20 free fermions in a polyomino of 13 squares

A B · ·
C D E F
G H I J
K L · M

A to M are unit squares. Spinless fermions fill the lowest 20 levels λₙ of the continuum −∇² in their union, which has hard walls. Bound each level and the total energy. Which particle numbers close a shell?

Bounds, including those on the gaps between levels, are rounded outwards (lower ones down, upper ones up). Gaps and percentages come from the printed bounds.

With area 13, the Li–Yau bound on the sum is 2π×20²/13 ≥ 193.3. Cutting the region into rectangles, and freeing each side that isn't entirely wall, lowers every level. A rectangle's levels are π² times the sum of (half-waves/length)² along x and y:

piece | size | hard on | levels/π²
ABCDGHKL | 2×4 | left, bottom, top | (1/4)² + (1/4)² = 1/8; (1/4)² + (1/2)² = 5/16; (1/4)² + (3/4)² = 5/8; (3/4)² + (1/4)² = 5/8; (3/4)² + (1/2)² = 13/16; (1/4)² + 1 = 17/16; (3/4)² + (3/4)² = 9/8; (3/4)² + 1 = 25/16; (1/4)² + (5/4)² = 13/8; (5/4)² + (1/4)² = 13/8; (5/4)² + (1/2)² = 29/16; (3/4)² + (5/4)² = 17/8; (5/4)² + (3/4)² = 17/8; too high: (1/4)² + (3/2)² = 37/16
EFIJ | 2×2 | right, top | (1/4)² + (1/4)² = 1/8; (1/4)² + (3/4)² = 5/8; (3/4)² + (1/4)² = 5/8; (3/4)² + (3/4)² = 9/8; (1/4)² + (5/4)² = 13/8; (5/4)² + (1/4)² = 13/8; (3/4)² + (5/4)² = 17/8; (5/4)² + (3/4)² = 17/8; too high: (1/4)² + (7/4)² = 25/8
M | 1×1 | left, right, bottom | 1 + (1/2)² = 5/4; too high: 1 + (3/2)² = 13/4

Hard partitions raise every level:

piece | size | levels/π²
ABCDGHKL | 2×4 | (1/2)² + (1/4)² = 5/16; (1/2)² + (1/2)² = 1/2; (1/2)² + (3/4)² = 13/16; 1 + (1/4)² = 17/16; (1/2)² + 1 = 5/4; 1 + (1/2)² = 5/4; 1 + (3/4)² = 25/16; (1/2)² + (5/4)² = 29/16; 1 + 1 = 2; (3/2)² + (1/4)² = 37/16; (1/2)² + (3/2)² = 5/2; (3/2)² + (1/2)² = 5/2; 1 + (5/4)² = 41/16; too high: (3/2)² + (3/4)² = 45/16
EFIJ | 2×2 | (1/2)² + (1/2)² = 1/2; (1/2)² + 1 = 5/4; 1 + (1/2)² = 5/4; 1 + 1 = 2; (1/2)² + (3/2)² = 5/2; (3/2)² + (1/2)² = 5/2; too high: 1 + (3/2)² = 13/4
M | 1×1 | 1 + 1 = 2; too high: 1 + 2² = 5

Crouzeix–Raviart levels μₙ on triangles of diameter at most h give 1/λₙ ≤ 1/μₙ + (0.1893h)² (Liu). This proves λ₂₄ ≥ 30.5, which lets the Lehmann–Goerisch method turn 23 piecewise polynomial Ritz functions into lower bounds. Level by level, there are four lower bounds and two upper ones:

n | ≥ cut | ≥ enclosing 4×4 box | ≥ Liu | ≥ Lehmann | ≤ Ritz | ≤ partitioned
1 | 1.23 | 1.23 | 2.14 | 2.1598 | 2.1599 | 3.09
2 | 1.23 | 3.08 | 4.04 | 4.0669 | 4.0670 | 4.94
3 | 3.08 | 3.08 | 4.66 | 4.6989 | 4.6990 | 4.94
4 | 6.16 | 4.93 | 6.81 | 6.8689 | 6.8690 | 8.02
5 | 6.16 | 6.16 | 8.12 | 8.1963 | 8.1964 | 10.49
6 | 6.16 | 6.16 | 9.65 | 9.7859 | 9.7861 | 12.34
7 | 6.16 | 8.01 | 10.56 | 10.6964 | 10.6966 | 12.34
8 | 8.01 | 8.01 | 11.44 | 11.5834 | 11.5835 | 12.34
9 | 10.48 | 10.48 | 12.17 | 12.3146 | 12.3147 | 12.34
10 | 11.10 | 10.48 | 13.85 | 14.0268 | 14.0270 | 15.43
11 | 11.10 | 11.10 | 14.58 | 14.7983 | 14.7984 | 17.89
12 | 12.33 | 12.33 | 16.44 | 16.7059 | 16.7061 | 19.74
13 | 15.42 | 12.33 | 17.32 | 17.5918 | 17.5923 | 19.74
14 | 16.03 | 15.42 | 17.41 | 17.6811 | 17.6815 | 19.74
15 | 16.03 | 15.42 | 19.35 | 19.7391 | 19.7393 | 22.83
16 | 16.03 | 16.03 | 21.72 | 22.1980 | 22.1994 | 24.68
17 | 16.03 | 16.03 | 22.12 | 22.6125 | 22.6141 | 24.68
18 | 17.88 | 17.88 | 23.00 | 23.4672 | 23.4703 | 24.68
19 | 20.97 | 17.88 | 23.69 | 24.2302 | 24.2334 | 24.68
20 | 20.97 | 19.73 | 24.02 | 24.4944 | 24.5003 | 25.30

Below, bracketing sums the cut and partitioned columns, and the finer Liu row and the last row sum theirs. The other rows are separate runs. Rows with a polynomial degree use Lehmann–Goerisch and Ritz, on meshes that are plain or graded towards the re-entrant corners. Liu's totals are compared with the last upper bound.

method | size | total ≥ | total ≤ | gap/upper | time
bracketing | 3 and 3 pieces | 222 | 321 | 31% | –
Liu, h = 0.50 | 294 edges | 228.5 | – | 21% | 60 ms
Liu, h = 0.13 | 4920 edges | 283.0 | – | 1.7% | 0.9 s
degree 2 | 87 functions | no bound, as Ritz value 23 is 32.93 | 320.1 | – | 10 ms
degree 3 | 208 functions | 280 | 291 | 3.8% | 50 ms
degree 3, graded | 514 functions | 284.0 | 289.5 | 1.9% | 70 ms
degree 5, graded | 2346 functions | 287.916 | 287.935 | 0.0066% | 0.3 s

With λ₂₁ ≥ 26.6952, the lower bounds' mean spacing is 1.23. The widest proved gaps follow 15 particles (at least 2.45, or 2.0 spacings), 20 particles (at least 2.19, or 1.8 spacings) and three particles (at least 2.16, or 1.8 spacings). Even the narrowest, after 13 particles, is at least 0.088, so all 20 levels are simple.